Supersymmetric fermions on a graph of seven sites and eleven bonds

Spinless fermions may not occupy both ends of a bond, and the bonds are 1–2, 2–3, 2–4, 2–5, 3–5, 3–6, 4–5, 4–6, 4–7, 5–7, 6–7. Pᵢ projects on the states with all neighbours of i empty, and H = Σᵢ λᵢ²Pᵢ + Σ λᵢλⱼ(Pᵢc†ᵢcⱼPⱼ + h.c.), the second sum over bonds. Find the lowest eigenvalue E₀, and the particle numbers N at which it occurs, for
  (a) λ = (1, 1, 1, 1, 1, 1, 1)
  (b) λ = (1, 1, 1, 1, 1, 1, 2)
  (c) λ = (2, 2, 2, 1, 2, 2, 1)
  (d) λ = (1, 3, 2, 1, 1, 2, 2)

(a) Q = Σ λᵢcᵢPᵢ has Q² = 0 and QQ† + Q†Q = H. So H ≥ 0, and Q pairs every state of positive energy with one of the other parity. Counting configurations by N gives Witten's index 1 − 7 + 10 − 3 = 1, so E₀ = 0. With kets listing the occupied sites, created in ascending order, Q|i⟩ = λᵢ|∅⟩ and
  Q|13⟩ = −|1⟩ + |3⟩; Q|14⟩ = −|1⟩ + |4⟩; Q|15⟩ = −|1⟩ + |5⟩; Q|16⟩ = −|1⟩ + |6⟩; Q|17⟩ = −|1⟩ + |7⟩; Q|26⟩ = −|2⟩ + |6⟩; Q|27⟩ = −|2⟩ + |7⟩; Q|34⟩ = −|3⟩ + |4⟩; Q|37⟩ = −|3⟩ + |7⟩; Q|56⟩ = −|5⟩ + |6⟩
  Q|134⟩ = |13⟩ − |14⟩ + |34⟩; Q|137⟩ = |13⟩ − |17⟩ + |37⟩; Q|156⟩ = |15⟩ − |16⟩ + |56⟩
On N = 1 to 3, Q has the ranks 1, 6, 3, whatever the λ, as rescaling each ket by the product of its λᵢ shows. A sector has as many zero-energy states as configurations, minus the ranks of Q into it and out of it. At N = 2 the number of zero-energy states is 10 − 6 − 3 = 1, namely −6|13⟩ − 3|14⟩ + 8|15⟩ + 16|16⟩ − 15|17⟩ − 24|26⟩ + 24|27⟩ + 3|34⟩ − 9|37⟩ + 8|56⟩. On that state Q gives the coefficients 6 + 3 − 8 − 16 + 15 on |1⟩, 24 − 24 on |2⟩, −6 − 3 + 9 on |3⟩, −3 + 3 on |4⟩, 8 − 8 on |5⟩, 16 − 24 + 8 on |6⟩, −15 + 24 − 9 on |7⟩, and Q† gives −6 + 3 + 3 on |134⟩, −6 + 15 − 9 on |137⟩, 8 − 16 + 8 on |156⟩. All these sums vanish. So E₀ = 0, and it occurs only at N = 2.

(b) Now
  Q|13⟩ = −|1⟩ + |3⟩; Q|14⟩ = −|1⟩ + |4⟩; Q|15⟩ = −|1⟩ + |5⟩; Q|16⟩ = −|1⟩ + |6⟩; Q|17⟩ = −2|1⟩ + |7⟩; Q|26⟩ = −|2⟩ + |6⟩; Q|27⟩ = −2|2⟩ + |7⟩; Q|34⟩ = −|3⟩ + |4⟩; Q|37⟩ = −2|3⟩ + |7⟩; Q|56⟩ = −|5⟩ + |6⟩
  Q|134⟩ = |13⟩ − |14⟩ + |34⟩; Q|137⟩ = 2|13⟩ − |17⟩ + |37⟩; Q|156⟩ = |15⟩ − |16⟩ + |56⟩
On N = 1 to 3, Q has the ranks 1, 6, 3. At N = 2 the number of zero-energy states is 10 − 6 − 3 = 1, namely −12|13⟩ − 6|14⟩ + 28|15⟩ + 56|16⟩ − 33|17⟩ − 84|26⟩ + 42|27⟩ + 6|34⟩ − 9|37⟩ + 28|56⟩. On that state Q gives the coefficients 12 + 6 − 28 − 56 + 66 on |1⟩, 84 − 84 on |2⟩, −12 − 6 + 18 on |3⟩, −6 + 6 on |4⟩, 28 − 28 on |5⟩, 56 − 84 + 28 on |6⟩, −33 + 42 − 9 on |7⟩, and Q† gives −12 + 6 + 6 on |134⟩, −24 + 33 − 9 on |137⟩, 28 − 56 + 28 on |156⟩. All these sums vanish. So E₀ = 0, and it occurs only at N = 2.

(c) Now
  Q|13⟩ = −2|1⟩ + 2|3⟩; Q|14⟩ = −|1⟩ + 2|4⟩; Q|15⟩ = −2|1⟩ + 2|5⟩; Q|16⟩ = −2|1⟩ + 2|6⟩; Q|17⟩ = −|1⟩ + 2|7⟩; Q|26⟩ = −2|2⟩ + 2|6⟩; Q|27⟩ = −|2⟩ + 2|7⟩; Q|34⟩ = −|3⟩ + 2|4⟩; Q|37⟩ = −|3⟩ + 2|7⟩; Q|56⟩ = −2|5⟩ + 2|6⟩
  Q|134⟩ = |13⟩ − 2|14⟩ + 2|34⟩; Q|137⟩ = |13⟩ − 2|17⟩ + 2|37⟩; Q|156⟩ = 2|15⟩ − 2|16⟩ + 2|56⟩
On N = 1 to 3, Q has the ranks 1, 6, 3. At N = 2 the number of zero-energy states is 10 − 6 − 3 = 1, namely −12|13⟩ − 3|14⟩ + 10|15⟩ + 20|16⟩ − 33|17⟩ − 30|26⟩ + 60|27⟩ + 3|34⟩ − 27|37⟩ + 10|56⟩. On that state Q gives the coefficients 24 + 3 − 20 − 40 + 33 on |1⟩, 60 − 60 on |2⟩, −24 − 3 + 27 on |3⟩, −6 + 6 on |4⟩, 20 − 20 on |5⟩, 40 − 60 + 20 on |6⟩, −66 + 120 − 54 on |7⟩, and Q† gives −12 + 6 + 6 on |134⟩, −12 + 66 − 54 on |137⟩, 20 − 40 + 20 on |156⟩. All these sums vanish. So E₀ = 0, and it occurs only at N = 2.

(d) Now
  Q|13⟩ = −2|1⟩ + |3⟩; Q|14⟩ = −|1⟩ + |4⟩; Q|15⟩ = −|1⟩ + |5⟩; Q|16⟩ = −2|1⟩ + |6⟩; Q|17⟩ = −2|1⟩ + |7⟩; Q|26⟩ = −2|2⟩ + 3|6⟩; Q|27⟩ = −2|2⟩ + 3|7⟩; Q|34⟩ = −|3⟩ + 2|4⟩; Q|37⟩ = −2|3⟩ + 2|7⟩; Q|56⟩ = −2|5⟩ + |6⟩
  Q|134⟩ = |13⟩ − 2|14⟩ + |34⟩; Q|137⟩ = 2|13⟩ − 2|17⟩ + |37⟩; Q|156⟩ = 2|15⟩ − |16⟩ + |56⟩
On N = 1 to 3, Q has the ranks 1, 6, 3. At N = 2 the number of zero-energy states is 10 − 6 − 3 = 1, namely −60|13⟩ − 24|14⟩ + 50|15⟩ + 125|16⟩ − 78|17⟩ − 50|26⟩ + 50|27⟩ + 12|34⟩ − 36|37⟩ + 25|56⟩. On that state Q gives the coefficients 120 + 24 − 50 − 250 + 156 on |1⟩, 100 − 100 on |2⟩, −60 − 12 + 72 on |3⟩, −24 + 24 on |4⟩, 50 − 50 on |5⟩, 125 − 150 + 25 on |6⟩, −78 + 150 − 72 on |7⟩, and Q† gives −60 + 48 + 12 on |134⟩, −120 + 156 − 36 on |137⟩, 100 − 125 + 25 on |156⟩. All these sums vanish. So E₀ = 0, and it occurs only at N = 2.